Two equal rooms joined by three doors

The hard box 0 < x < 8, 0 < y < 8 has a thin hard wall at x = 4, open for 0 < y < 1, 3 < y < 5 and 7 < y < 8. Bound the lowest levels of the continuum −∇².

Bounds, including those on the lowest level's shift, are rounded outwards (lower ones down, upper ones up). Gaps and the shift come from the printed numbers.

Without the wall, the first levels are π²/32 = 0.3084 and 5π²/64 = 0.77106. With the doors shut, the first is 5π²/64 = 0.77106. At energy E, the mode sin qy with q = mπ/8 has κ = √(q² − E), and with unit value at the wall and zero at both ends, its slope drops there by D = 2κ coth 4κ.

Weinstein's method lowers the levels by relaxing ψ = 0 on the wall to the single condition ∫gψ dy = 0. Take g = 2 on (1, 1.25), 3 on (1.25, 2.75), 12 on (2.75, 3), 12 on (5, 5.25), 3 on (5.25, 6.75) and 2 on (6.75, 7), so that G = ∫g sin qy dy = [2 cos(q) + cos(5q/4) + 9 cos(11q/4) − 12 cos(3q) + 12 cos(5q) − 9 cos(21q/4) − cos(27q/4) − 2 cos(7q)]/q. At E = 0.633:

m | κ | D | G | G²/D ≤
1 | 0.69194i | −3.528 | 12.121 | −41.64
3 | 0.8689 | 1.741 | 5.082 | 14.84
5 | 1.795 | 3.590 | −7.044 | 13.83
7 | 2.631 | 5.262 | 3.201 | 1.95
9 | 3.4436 | 6.887 | −3.485 | 1.77
11 | 4.246 | 8.492 | −1.973 | 0.46
13 | 5.043 | 10.09 | 5.379 | 2.87
15 | 5.837 | 11.67 | −3.467 | 1.03
17 | 6.628 | 13.26 | 1.414 | 0.16
19 | 7.419 | 14.84 | 2.674 | 0.49

The modes that the table skips have G = 0. The later terms add at most 4.00, for a total of at most −0.24. A negative total means that the constraint removes the one level below E, so λ₁ ≥ 0.633. From above, let ψ solve −∇²ψ = Eψ in each room. Across the doors it is piecewise linear, with 0 at the ends and 1 at 0.5, 5 at 3.5, 6 at 4, 5 at 4.5 and 1 at 7.5. Its transform is F = [4 sin(q/2) − 2 sin(q) − 10 sin(3q) + 8 sin(7q/2) + 4 sin(4q) + 8 sin(9q/2) − 10 sin(5q) − 2 sin(7q) + 4 sin(15q/2)]/q². At E = 0.66:

m | κ | D | F | F²D ≤
1 | 0.71119i | −4.650 | 8.073 | −303.0
3 | 0.8532 | 1.710 | −6.413 | 70.4
5 | 1.7875 | 3.575 | 6.095 | 132.9
7 | 2.626 | 5.252 | −2.552 | 34.3
9 | 3.43965 | 6.8793 | 2.3003 | 36.5
11 | 4.2426 | 8.485 | 0.4064 | 1.5
13 | 5.040 | 10.08 | −0.338 | 1.2
15 | 5.834 | 11.67 | 0.959 | 10.8
17 | 6.626 | 13.25 | −0.746 | 7.4
19 | 7.417 | 14.83 | 0.158 | 0.4

The modes that the table skips have F = 0. The later terms add at most 7.2, for a total of at most −0.4. This has the sign of ∫|∇ψ|² − Eψ², so λ₁ ≤ 0.66. With several functions of each kind the sums become matrices, whose negative eigenvalues count the levels. The first row below starts afresh, with a constant g on each piece of wall and a single hat function in each door, and later rows subdivide these, most finely near the wall's tips. Levels that the first row already fixes to within 0.05% are left out.

functions g, ψ | λ₁ | λ₃ | λ₅ | λ₁'s gap/shift | time
2, 3 | 0.581 to 0.677 | 1.211 to 1.228 | 1.54 to 1.84 | 75% | 0.2 s
12, 9 | 0.636 to 0.651 | 1.213 to 1.218 | 1.760 to 1.790 | 12% | 0.2 s
20, 19 | 0.6412 to 0.6450 | 1.214 to 1.216 | 1.771 to 1.780 | 3.0% | 0.3 s
40, 43 | 0.64289 to 0.64324 | 1.215 to 1.216 | 1.775 to 1.777 | 0.27% | 0.5 s

The shift of λ₁ from the shut room is 0.1278 to 0.1282, and the table divides by the first. This shift is also the splitting from the lowest odd state, since that ignores the doors.